Bound states of a waveguide link with two leads

· ↑ · ↑ · ·
· A B C · ·
· · D · · ·
E F G · · ·
· · H · · ·
I J K L M N

The lettered columns are 2, 2, 1, 2, 2 and 1 wide, and the rows, from the top, 2, 2, 1, 2 and 1 high. Each arrow continues its row or column to infinity. With hard walls, bound the eigenvalues λₙ of −∇² below the continuum.

Bounds are rounded outwards (lower ones down, upper ones up). Gaps and binding energies come from the printed numbers.

The leads are 2 wide, so the continuum's edge is π²/4 = 2.467401. Hersch's method gives each shared border its own number p, and adds p∫ψ² over that border to the energy on one side and −p∫ψ² on the other, which changes nothing in total. Each piece then separates into intervals with these Robin coefficients at their ends (∞ at walls), and λ₁ is at least the lowest piece's level. The table gives each interval's two coefficients and its ground state, with rounded constants and coordinates measured within the piece, and adds up the exact levels, each rounded down.

piece | x ends: ground state | y ends: ground state | level ≥
A | (∞, 0): sin(πx/4) | (∞, 0.8): sin(1.10y) | 0.616 + 1.209 = 1.825
B | (0, 0): 1 | (2.8, ∞): sin(1.35(2−y)) | 1.813
C | (0, ∞): cos(πx/4) | (∞, 0.8): sin(1.10y) | 0.616 + 1.209 = 1.825
D | (∞, ∞): sin(πx) | (2, −2.8): cosh(2.80y + 0.90) | 9.869 − 7.841 = 2.028
E | (∞, −2.8): sinh(2.80x) | (∞, ∞): sin(πy) | −7.840 + 9.869 = 2.029
F | (2.8, −2.8): exp(2.8x) | (∞, ∞): sin(πy) | −7.840 + 9.869 = 2.029
G | (2.8, ∞): sin(2.43(1−x)) | (2.8, −2): sinh(1.99y + 0.89) | 5.892 − 3.950 = 1.942
H | (∞, ∞): sin(πx) | (1.5, −2.8): cosh(2.80y + 0.60) | 9.869 − 7.841 = 2.028
I | (∞, −2.8): sinh(2.80x) | (∞, ∞): sin(πy) | −7.840 + 9.869 = 2.029
J | (2.8, −2.8): exp(2.8x) | (∞, ∞): sin(πy) | −7.840 + 9.869 = 2.029
K | (2.8, 2.8): cos(1.93x − 0.97) | (∞, −1.5): sinh(1.29y) | 3.736 − 1.659 = 2.077
L | (−2.8, 2.8): exp(−2.8x) | (∞, ∞): sin(πy) | −7.840 + 9.869 = 2.029
M | (−2.8, 2.8): exp(−2.8x) | (∞, ∞): sin(πy) | −7.840 + 9.869 = 2.029
N | (−2.8, ∞): sinh(2.78(1−x)) | (∞, ∞): sin(πy) | −7.720 + 9.869 = 2.149

The leads at A and C, with p = −0.8, have π²/4 − 0.8² ≥ 1.827. So λ₁ ≥ 1.813.

Cutting off a lead 1.5 widths down with a Robin wall of coefficient κ leaves a tail that costs at least its threshold minus κ². So λₙ is at least the smaller of that and the cut region's n-th level, which finite elements bound by Lehmann–Goerisch. The same functions, with tails that decay at the rate κ, give upper bounds. Binding is the edge minus the upper bound.

n | κ | lower | upper | binding/edge | gap/binding
1 | 0.5964 | 2.11153 | 2.11160 | 14.4% | 0.020%
2 | 0.007238 | 2.467305 | 2.467349 | 0.0021% | 85%

Neumann cuts at the arrows' tails leave level 3 at or above 4.456, so exactly two levels lie below the edge. The maps give the trial probabilities in percent (uncertified), with the sign of ψ, or ± where both signs matter.

n = 1, with 19% in the leads:
 · 29 23 29  ·  ·
 ·  · <1  ·  ·  ·
<1 <1 <1  ·  ·  ·
 ·  · <1  ·  ·  ·
<1 <1 <1 <1 <1 <1

n = 2, with 98% in the leads:
 · +1 <1 −1  ·  ·
 ·  · <1  ·  ·  ·
<1 <1 <1  ·  ·  ·
 ·  · <1  ·  ·  ·
<1 <1 <1 <1 <1 <1